Three-index conditions on a few orbitals: PS, (11e, 8o)

The bond length is set to 1.91 Å. H is the Coulomb Hamiltonian of 11 electrons in the 8 natural orbitals of a ²B₂ CASSCF/cc-pVDZ solution, with 10 inner orbitals (6 a₁, 2 b₁, 2 b₂) kept full. This finite model is defined by its integrals in double precision, and its lower bounds say nothing about the continuum.

Orbitals (C2v labels; main atomic weights):
1 (a₁): mainly s (σ); S 3s 80%, P 3s 14%
2 (a₁): σ on P; P 3s 72%, S 3s 9%
3 (b₂): π; S 3p 72%, P 3p 27%
4 (a₁): σ; S 3p 56%, P 3p 40%
5 (b₁): π; S 3p 64%, P 3p 35%
6 (b₂): π*; P 3p 72%, S 3p 27%
7 (b₁): π*; P 3p 63%, S 3p 35%
8 (a₁): σ*; P 3p 44%, S 3p 33%

The determinant Φ with occupations |22222100⟩ and unpaired spins up lies at −738.2500 hartree. E is H's lowest doublet eigenvalue, in millihartree (mEh) from there, and −E will be called the correlation energy. On which orbitals must T1 and T2′ be imposed to mend the DQG lower bound?

Energy bounds are rounded outwards (lower ones down, upper ones up). The gaps and percentages that follow come from the printed numbers.

⟨H⟩ is linear in the one- and two-electron density matrices (the moments), so its minimum under conditions that every state obeys is a lower bound, here certified in interval arithmetic. The minimizing moments are called the optimum. With annihilators a, occupations n = a†a and their total N, ⟨B†B⟩ ≥ 0 for any linear combination B of monomials aa (D), a†a† (Q) or a†a (G). For aaa (T1) or a†aa (T2), the three-electron terms cancel in ⟨B†B + BB†⟩ ≥ 0. T2′ is ⟨B†B + CC†⟩ ≥ 0, where C is of type a†aa and B adds single annihilators to it. With S_z = S = 1/2, the sum rules are ⟨X(N↑ − 6)⟩ = ⟨X(N↓ − 5)⟩ = ⟨XS₊⟩ = 0 for X = 1 or a†a.

Full CI (252 ²B₂ functions) gives a state Ψ with the leading weights |22222100⟩ 0.926, |22220120⟩ 0.025, |22121210⟩ 0.015, |22211111⟩ 0.011, |22112201⟩ 0.0057, |22202102⟩ 0.0038 and occupations 1.997, 1.990, 1.975, 1.972, 1.916, 1.024, 0.093, 0.033. Ψ proves E ≤ −68.132 and is numerically exact, so a lower bound's gap to that is its own slack. DQG gives E ≥ −73.87 in 1.1 s, a gap of 5.738 mEh, or 8.4% of the correlation energy.

Restricted to k orbitals, T1 and T2′ are matrices with one row for each operator, or C(2k,3) + 2k C(2k,2) + 2k rows. The DQG optimum, with (uncertified) occupations 1.996, 1.987, 1.970, 1.967, 1.906, 1.026, 0.112, 0.037, violates them by over 10⁻⁵ on 8 of the 28 pairs, 42 of the 56 triples and 70 of the 70 quadruples of orbitals. An eigenvalue is the least value of a condition's mean square over B with coefficients of norm 1. Each line below adds the conditions on one of the most violated sets to DQG, or on all sets of a size at once, as separate matrices.
orbitals | rows | lowest eigenvalue | E ≥ | DQG gap closed
{2,8} | 32 | −0.0016 | −73.81 | 1.0%
{2,4} | 32 | −0.00060 | −73.86 | 0.2%
{2,5,7} | 116 | −0.0021 | −73.82 | 0.9%
{2,4,8} | 116 | −0.0020 | −73.67 | 3.5%
{2,3,8} | 116 | −0.0019 | −73.78 | 1.6%
{4,5,7,8} | 288 | −0.0037 | −73.66 | 3.7%
{3,5,6,7} | 288 | −0.0035 | −73.69 | 3.1%
{1,2,5,7} | 288 | −0.0027 | −73.73 | 2.4%
{2,5,7,8} | 288 | −0.0026 | −73.56 | 5.4%
all pairs | 896 | – | −73.79 | 1.4%
all triples | 6496 | – | −73.39 | 8.4%

Now grow the best of those quadruples, 2 [σ on P], 5 [π], 7 [π*] and 8 [σ*], by adding each time the orbital that exposes the lowest eigenvalue. The DQG optimum violates T1 on the set. Take B₁ = a₅↓a₂↓a₂↑ and B₂ = a₇↓a₇↑a₅↓ (braces are anticommutators).
rounded mean of | Ψ | DQG
{B₁†, B₁} = n₂↑n₂↓n₅↓ + (1−n₂↑)(1−n₂↓)(1−n₅↓) = 1 − n₂↑ − n₂↓ − n₅↓ + n₂↑n₂↓ + n₂↑n₅↓ + n₂↓n₅↓ | 0.9542 | 0.9526
{B₂†, B₂} = n₅↓n₇↑n₇↓ + (1−n₅↓)(1−n₇↑)(1−n₇↓) | 0.0049 | 0.0020
{B₁†, B₂} = [n₅↓ + (1−n₅↓)]a†₂↑a†₂↓a₇↓a₇↑ = a†₂↑a†₂↓a₇↓a₇↑ | −0.0552 | −0.0626
In the last column the cross term's size exceeds the Cauchy–Schwarz limit √(0.9526×0.0020) = 0.0436. For B = B₁ + 11B₂, ⟨B†B + BB†⟩ = 0.9526 + 121×0.0020 − 22×0.0626 = −0.1826, against 0.3327 in Ψ.
The DQG optimum violates T2′ on the set. For B = a†₂↑a₈↑a₂↓, {B†, B} = (1−n₂↑)n₂↓n₈↑ + n₂↑(1−n₂↓)(1−n₈↑) = n₂↑ − n₂↑n₂↓ − n₂↑n₈↑ + n₂↓n₈↑ has the mean 0.0005 in Ψ, but −0.0006 in that optimum. With 288 rows on {2,5,7,8} (1.0 s), E ≥ −73.56: 5.4% of the DQG gap is closed.

Adding orbital 1, 3, 4 or 6 would expose an eigenvalue of −0.0011, −0.0011, −0.0033 or −0.0013, so 4 [σ] is next. The previous optimum violates T1 on the enlarged set. Take B₁ = a₅↓a₄↑a₂↑, B₂ = a₈↑a₅↑a₄↓ and B₃ = a₈↑a₅↓a₄↑, with {B₁†, B₂} = 0.
rounded mean of | Ψ | optimum
{B₁†, B₁} = n₂↑n₄↑n₅↓ + (1−n₂↑)(1−n₄↑)(1−n₅↓) = 1 − n₂↑ − n₄↑ − n₅↓ + n₂↑n₄↑ + n₂↑n₅↓ + n₄↑n₅↓ | 0.94527 | 0.93973
{B₂†, B₂} = n₄↓n₅↑n₈↑ + (1−n₄↓)(1−n₅↑)(1−n₈↑) | 0.01270 | 0.01187
{B₃†, B₃} = n₄↑n₅↓n₈↑ + (1−n₄↑)(1−n₅↓)(1−n₈↑) | 0.00286 | 0.00035
{B₁†, B₃} = [n₄↑n₅↓ − (1−n₄↑)(1−n₅↓)]a†₂↑a₈↑ = −(1 − n₄↑ − n₅↓)a†₂↑a₈↑ | 0.00995 | 0.01463
{B₂†, B₃} = [n₈↑ + (1−n₈↑)]a†₄↓a†₅↑a₅↓a₄↑ = a†₄↓a†₅↑a₅↓a₄↑ | −0.00144 | −0.00215
For B = B₁ − 7B₂ − 39B₃, the last column gives ⟨B†B + BB†⟩ = 0.93973 + 49×0.01187 + 1521×0.00035 − 78×0.01463 − 546×0.00215 = −0.26133, against 4.35529 in Ψ.
The previous optimum violates T2′ on the enlarged set. Take B₁ = a†₇↑a₇↓a₄↓ and B₂ = a†₈↑a₈↓a₄↓.
rounded mean of | Ψ | optimum
{B₁†, B₁} = n₄↓(1−n₇↑)n₇↓ + (1−n₄↓)n₇↑(1−n₇↓) = n₇↑ − n₄↓n₇↑ + n₄↓n₇↓ − n₇↑n₇↓ | 0.0122 | 0.0102
{B₂†, B₂} = n₄↓(1−n₈↑)n₈↓ + (1−n₄↓)n₈↑(1−n₈↓) | 0.0011 | −0.0002
{B₁†, B₂} = [n₄↓ + (1−n₄↓)]a†₇↓a†₈↑a₈↓a₇↑ = a†₇↓a†₈↑a₈↓a₇↑ | −0.0018 | −0.0026
The last column's −0.0002 for B₂ is already impossible, and the cross term makes it worse. For B = B₁ + 3B₂, ⟨B†B + BB†⟩ = 0.0102 − 9×0.0002 − 6×0.0026 = −0.0072, against 0.0113 in Ψ. With 580 rows on {2,4,5,7,8} (1.4 s), E ≥ −72.77: 19% of the DQG gap is closed.

Adding orbital 1, 3 or 6 would expose an eigenvalue of −0.0023, −0.0015 or −0.0017, so 1 [mainly s (σ)] is next. The previous optimum violates T2′ on the enlarged set. Take B₁ = a†₇↑a₄↓a₁↓, B₂ = a†₅↑a₈↓a₁↓ and B₃ = a†₁↑a₇↓a₁↓.
rounded mean of | Ψ | optimum
{B₁†, B₁} = n₁↓n₄↓(1−n₇↑) + (1−n₁↓)(1−n₄↓)n₇↑ = n₇↑ + n₁↓n₄↓ − n₁↓n₇↑ − n₄↓n₇↑ | 0.93987 | 0.92850
{B₂†, B₂} = n₁↓(1−n₅↑)n₈↓ + (1−n₁↓)n₅↑(1−n₈↓) | 0.00535 | 0.00432
{B₃†, B₃} = (1−n₁↑)n₁↓n₇↓ + n₁↑(1−n₁↓)(1−n₇↓) | 0.00049 | 0.00037
{B₁†, B₂} = [n₁↓ + (1−n₁↓)]a†₄↓a†₅↑a₈↓a₇↑ = a†₄↓a†₅↑a₈↓a₇↑ | −0.05831 | −0.05978
{B₁†, B₃} = −[n₁↓ + (1−n₁↓)]a†₁↑a†₄↓a₇↓a₇↑ = −a†₁↑a†₄↓a₇↓a₇↑ | −0.00949 | −0.01700
{B₂†, B₃} = −[n₁↓ + (1−n₁↓)]a†₁↑a†₈↓a₇↓a₅↑ = −a†₁↑a†₈↓a₇↓a₅↑ | 0.00031 | 0.00053
For B = B₁ + 9B₂ + 13B₃, the last column gives ⟨B†B + BB†⟩ = 0.92850 + 81×0.00432 + 169×0.00037 − 18×0.05978 − 26×0.01700 + 234×0.00053 = −0.05307, against 0.23225 in Ψ. With 1,024 rows on {1,2,4,5,7,8} (3.3 s), E ≥ −71.46: 42% of the DQG gap is closed.

Adding orbital 3 or 6 would expose an eigenvalue of −0.0018 or −0.0018, so 3 [π] is next. The previous optimum violates T1 on the enlarged set. Take B₁ = a₄↑a₃↓a₂↑ and B₂ = a₈↑a₄↑a₃↓.
rounded mean of | Ψ | optimum
{B₁†, B₁} = n₂↑n₃↓n₄↑ + (1−n₂↑)(1−n₃↓)(1−n₄↑) = 1 − n₂↑ − n₃↓ − n₄↑ + n₂↑n₃↓ + n₂↑n₄↑ + n₃↓n₄↑ | 0.96231 | 0.96008
{B₂†, B₂} = n₃↓n₄↑n₈↑ + (1−n₃↓)(1−n₄↑)(1−n₈↑) | 0.00286 | 0.00013
{B₁†, B₂} = [n₃↓n₄↑ − (1−n₃↓)(1−n₄↑)]a†₂↑a₈↑ = −(1 − n₃↓ − n₄↑)a†₂↑a₈↑ | 0.01017 | 0.01299
In the last column the cross term's size exceeds the Cauchy–Schwarz limit √(0.96008×0.00013) = 0.01117. For B = B₁ − 56B₂, ⟨B†B + BB†⟩ = 0.96008 + 3136×0.00013 − 112×0.01299 = −0.08712, against 8.79223 in Ψ.
The previous optimum violates T2′ on the enlarged set. Take B₁ = a†₈↑a₃↑a₂↓ and B₂ = a†₂↑a₃↑a₂↓.
rounded mean of | Ψ | optimum
{B₁†, B₁} = n₂↓n₃↑(1−n₈↑) + (1−n₂↓)(1−n₃↑)n₈↑ = n₈↑ + n₂↓n₃↑ − n₂↓n₈↑ − n₃↑n₈↑ | 0.97823 | 0.97640
{B₂†, B₂} = (1−n₂↑)n₂↓n₃↑ + n₂↑(1−n₂↓)(1−n₃↑) | 0.00037 | 0.00012
{B₁†, B₂} = −[n₂↓n₃↑ − (1−n₂↓)(1−n₃↑)]a†₂↑a₈↑ = (1 − n₂↓ − n₃↑)a†₂↑a₈↑ | −0.01003 | −0.01446
In the last column the cross term's size exceeds the Cauchy–Schwarz limit √(0.97640×0.00012) = 0.01082. For B = B₁ + 48B₂, ⟨B†B + BB†⟩ = 0.97640 + 2304×0.00012 − 96×0.01446 = −0.13528, against 0.86783 in Ψ. With 1,652 rows on {1,2,3,4,5,7,8} (4.6 s), E ≥ −70.85: 53% of the DQG gap is closed.

Orbital 6 [π*] comes last. With 2,496 rows on {1,2,3,4,5,6,7,8} (11 s), E ≥ −68.448: 94% of the DQG gap is closed, and 0.316 mEh (0.46% of the correlation energy) is left.

So 7 of the 8 orbitals, with 66% of the rows, bring 56% of what all 8 gain.